A renormalized lower bound for a spin-½ chain with XX, X and Z terms

Each site n ∈ ℤ has a spin ½, with Pauli matrices Xₙ, Yₙ, Zₙ, and

H = Σₙ [−XₙXₙ₊₁ − 0.25 Xₙ − 1.5 Zₙ].

Bound the ground-state energy per site, e, by consistent marginals that a matrix-product tensor compresses.

Bounds are rounded outwards (lower ones down, upper ones up). Gaps come from the printed numbers.

Take the matrix-product state with A(↑) = [[15, −2], [−2, 4]] and A(↓) = [[6, 4], [4, −3]]. On the entries 11, 12, 22 of a symmetric M, its transfer map M → ΣAMAᵀ is [[261, −12, 20], [−6, 62, −20], [20, −40, 25]], with leading eigenvalue 263.27. Contracting with the fixed point [[0.917, −0.036], [−0.036, 0.083]] (shown rounded) on both sides gives ⟨XₙXₙ₊₁⟩ = 0.5172, ⟨Xₙ⟩ = 0.6350 and ⟨Zₙ⟩ = 0.7340, so e ≤ −1.7769. Bond dimension χ = 8 gives e ≤ −1.777534. The best product state found has −1.742521, which puts the correlation energy at about 0.035013. Gaps to −1.777534, in brackets below, are fractions of that.

Minimizing the energy over density matrices of a window whose left and right marginals agree gives e ≥ −1.860 on 2 sites (236%), −1.796 on 3 (53%), −1.7823 on 4 (14%), −1.7790 on 5 (4.2%), −1.77799 on 6 (1.3%) and −1.77769 on 7 (0.45%), the last in 3 s.

Beyond six sites, keep only ω = (1⊗W⊗1)ρ(1⊗W⊗1)ᵀ, of side 4χ², where W sends the inner spins to the product of their matrices: ↑↑ → [[229, −38], [−38, 20]], ↑↓ → [[82, 66], [4, −20]], ↓↑ → [[82, 4], [66, −20]], ↓↓ → [[52, 12], [12, 25]], and so on. If R and L multiply in one more spin's matrix on the right and on the left, the next length's ω′ ⪰ 0 has tr_right ω′ = (1⊗R)ω(1⊗R)ᵀ and tr_left ω′ = (L⊗1)ω(L⊗1)ᵀ. The true state meets all these conditions whatever the tensor, so each entry below is a lower bound on e. A column ends when it stalls, closes the gap or grows costly.

sites | side of ρ | the tensor above | a χ = 3 tensor with energy −1.777534 | a χ = 4 tensor with energy −1.777534
8 | 256 | −1.777589 (0.16%), 0.3 s | −1.777589 (0.16%), 0.9 s | −1.777591 (0.16%), 5 s
12 | 4096 | −1.777540 (0.017%), 0.5 s | −1.777537 (0.0086%), 2 s | −1.777538 (0.011%), 15 s
16 | 65536 | −1.777539 (0.014%), 0.6 s | not run | −1.777539 (0.014%, unconverged), 22 s
24 | 2²⁴ | −1.777539 (0.014%), 1 s | not run | not run

Compression leaves a gap of 0.000003 at best in this table, 52 times smaller than the 0.000156 of seven full sites. A random χ = 2 tensor gives −1.777541 (0.020%) on 12 sites. Altogether −1.777537 ≤ e ≤ −1.777534. The lower bound comes from the table's entry for 12 sites and χ = 3, and the upper from the state with χ = 8, by separate certificates that are not printed.

uncertified mean | optimum on 12 sites, χ = 3 | a trial state of large χ
XₙXₙ₊₁ | 0.5377 | 0.5377
Xₙ | 0.6463 | 0.6463
Zₙ | 0.7189 | 0.7189